Casimir bounds for Mn₈Cr₅ as a 13-site fragment of the honeycomb lattice

Sites 1, 3, 5, 6, 7, 8, 10, 13 are Mn²⁺ (s = 5/2); sites 2, 4, 9, 11, 12 are Cr³⁺ (s = 3/2). H = Σ J Sᵢ·Sⱼ over 12 bonds (model values, cm⁻¹):
J = 12 on 1–4, 2–3, 2–5, 4–5, 9–10, 10–12, 12–13
J = 10 on 9–11
J = 6 on 5–6, 6–7, 7–8, 8–10
Bound E₀, the lowest of its 1.7×10⁹ energies, by splitting H into solvable pieces.

Bounds, including those in the coupled state's steps, are rounded outwards (lower ones down, upper ones up). Gaps, the slack and its shares come from the printed numbers.

If H is a sum of pieces, E₀ is at least the sum of their lowest eigenvalues. S(A) sums the spins on the sites A, so S(A)² = Σ s(s+1) + 2Σ Sᵢ·Sⱼ. Two such spins of sizes a and b, coupled to c (written a ⊗ b → c), have S(A)·S(B) = [c(c+1) − a(a+1) − b(b+1)]/2. Images are under (1 3)(2 4).

Minimizing each bond, E₀ ≥ −7×12×(3/2)×(5/2 + 1) − 4×6×(5/2)×(5/2 + 1) − 10×(3/2)×(3/2 + 1) = −688.5. That would need S₅·S(2,4,6) = −2×5.25 − 8.75 = −19.25, below its minimum −16.25.

A star is a site with some of its neighbours. A linear program shares the couplings among stars:
  12 S₂·S(3,5) ≥ −12×(3/2)×(5 + 1) = −108; likewise S₄·S(1,5)
  6 S₆·S(5,7) ≥ −6×(5/2)×(5 + 1) = −90
  6 S₈·S(7,10) ≥ −6×(5/2)×(5 + 1) = −90
  10 S₉·S(10,11) ≥ −10×(3/2)×(4 + 1) = −75
  12 S₁₂·S(10,13) ≥ −12×(3/2)×(5 + 1) = −108
  2 S₉·S₁₀ ≥ −2×(3/2)×(5/2 + 1) = −10.5
Pairs in several pieces get their full J: 10 + 2 = 12 on 9–10 (and pairs equivalent by symmetry). So E₀ ≥ −2×108 − 90 − 90 − 75 − 108 − 10.5 = −589.5.

Any state's mean energy bounds E₀ from above. A collinear state with 2, 4, 6, 8, 9, 12 down satisfies every bond and gives −7×45 − 4×37.5 − 22.5 = −487.5. In a coupled state Sᵢ acts as gᵢS(A) (projection theorem), with g = 1 at first. Joining A to B adds the energy K times the product S(A)·S(B), where K = Σ J gᵢgⱼ over the bonds between them:
  Align S(3,5) to 5: g = 1/2.
  Align S(10,13) to 5: g = 1/2.
  S(10,13) with S₁₂, 5 ⊗ 3/2 → 7/2: product (15.75 − 30 − 3.75)/2 = −9, K = 2×12×(1/2) = 12, energy −108; g scales by (30 − 9)/15.75 = 4/3 and −1/3.
  S(10,12,13) with S₁₁, 7/2 ⊗ 3/2 → 5: product (30 − 15.75 − 3.75)/2 = 5.25, K = 0, energy 0; g scales by (15.75 + 5.25)/30 = 7/10 and 3/10.
  S₂ with S(3,5), 3/2 ⊗ 5 → 7/2: product (15.75 − 3.75 − 30)/2 = −9, K = 2×12×(1/2) = 12, energy −108; g scales by (3.75 − 9)/15.75 = −1/3 and 4/3.
  S₉ with S(10,11,12,13), 3/2 ⊗ 5 → 7/2: product (15.75 − 3.75 − 30)/2 = −9, K = 12×(7/15) + 10×(3/10) = 8.6, energy −77.4; g scales by (3.75 − 9)/15.75 = −1/3 and 4/3.
  S₁ with S(2,3,5), 5/2 ⊗ 7/2 → 6: product (42 − 8.75 − 15.75)/2 = 8.75, K = 0, energy 0; g scales by (8.75 + 8.75)/42 = 5/12 and 7/12.
  S(1,2,3,5) with S₄, 6 ⊗ 3/2 → 9/2: product (24.75 − 42 − 3.75)/2 = −10.5, K = 12×(5/12) + 12×(7/18) = 29/3, energy −101.5; g scales by (42 − 10.5)/24.75 = 14/11 and −3/11.
  S₇ with S(9…13), 5/2 ⊗ 7/2 → 6: product (42 − 8.75 − 15.75)/2 = 8.75, K = 0, energy 0; g scales by (8.75 + 8.75)/42 = 5/12 and 7/12.
  S(7,9…13) with S₈, 6 ⊗ 5/2 → 7/2: product (15.75 − 42 − 8.75)/2 = −17.5, K = 6×(5/12) + 6×(49/135) = 421/90, energy −2947/36; g scales by (42 − 17.5)/15.75 = 14/9 and −5/9.
  S(1…5) with S(7…13), 9/2 ⊗ 7/2 → 8: product (72 − 24.75 − 15.75)/2 = 15.75, K = 0, energy 0; g scales by (24.75 + 15.75)/72 = 9/16 and 7/16.
  S(1…5,7…13) with S₆, 8 ⊗ 5/2 → 11/2: product (35.75 − 72 − 8.75)/2 = −22.5, K = 6×(49/176) + 6×(245/864) = 5341/1584, energy < −75.86.
So E₀ ≤ −2×108 − 77.4 − 101.5 − 2947/36 − 75.86 < −552.62, with S = 11/2.

method | certified E₀ | relative gap to −568.73
12 bonds | ≥ −688.50 | 21%
+ 15 stars | ≥ −589.50 | 3.7%
+ mixtures of S(A)², S(B)², S(A)·S(B) on pairs, ≤ 6 connected sites, stars or bicliques (0.4 s) | ≥ −589.50 | 3.7%
SDP, ⟨O†O⟩ ≥ 0 for O linear in the spins (58 moments, <0.1 s) | ≥ −728.68 | 28%
SDP, O quadratic (1979 moments, 3 s) | ≥ −570.25 | 0.27%
collinear | ≤ −487.50 | 14%
coupled | ≤ −552.62 | 2.8%
matrix-product state (80 multiplets kept, S = 11/2, 2 s) | ≤ −568.73 | 0

Uncertified ⟨Sᵢ·Sⱼ⟩, averaged over images, in the matrix-product state (coupled state in brackets): −4.66 (−4.44) on 1–4, −4.17 (−4.29) on 2–5, −6.91 (−6.26) on 5–6, −7.20 (−6.38) on 6–7, −7.22 (−7.29) on 7–8, −6.85 (−6.35) on 8–10, −4.40 (−4.20) on 9–10, −2.91 (−2.70) on 9–11, −4.15 (−4.50) on 10–12, −4.67 (−4.50) on 12–13. The last split's slack, −568.73 + 589.5 = 20.77, divides among its pieces by how far their means in that state (from unrounded correlations) exceed their minima:
piece | mean | minimum | share with images
6 S₈·S(7,10) | −84.4 | −90 | 27%
6 S₆·S(5,7) | −84.65 | −90 | 26%
12 S₂·S(3,5) | −105.97 | −108 | 20%
12 S₁₂·S(10,13) | −105.8 | −108 | 11%
10 S₉·S(10,11) | −73.1 | −75 | 9%
2 S₉·S₁₀ | −8.8 | −10.5 | 8%
Rounding makes the shares total 101%.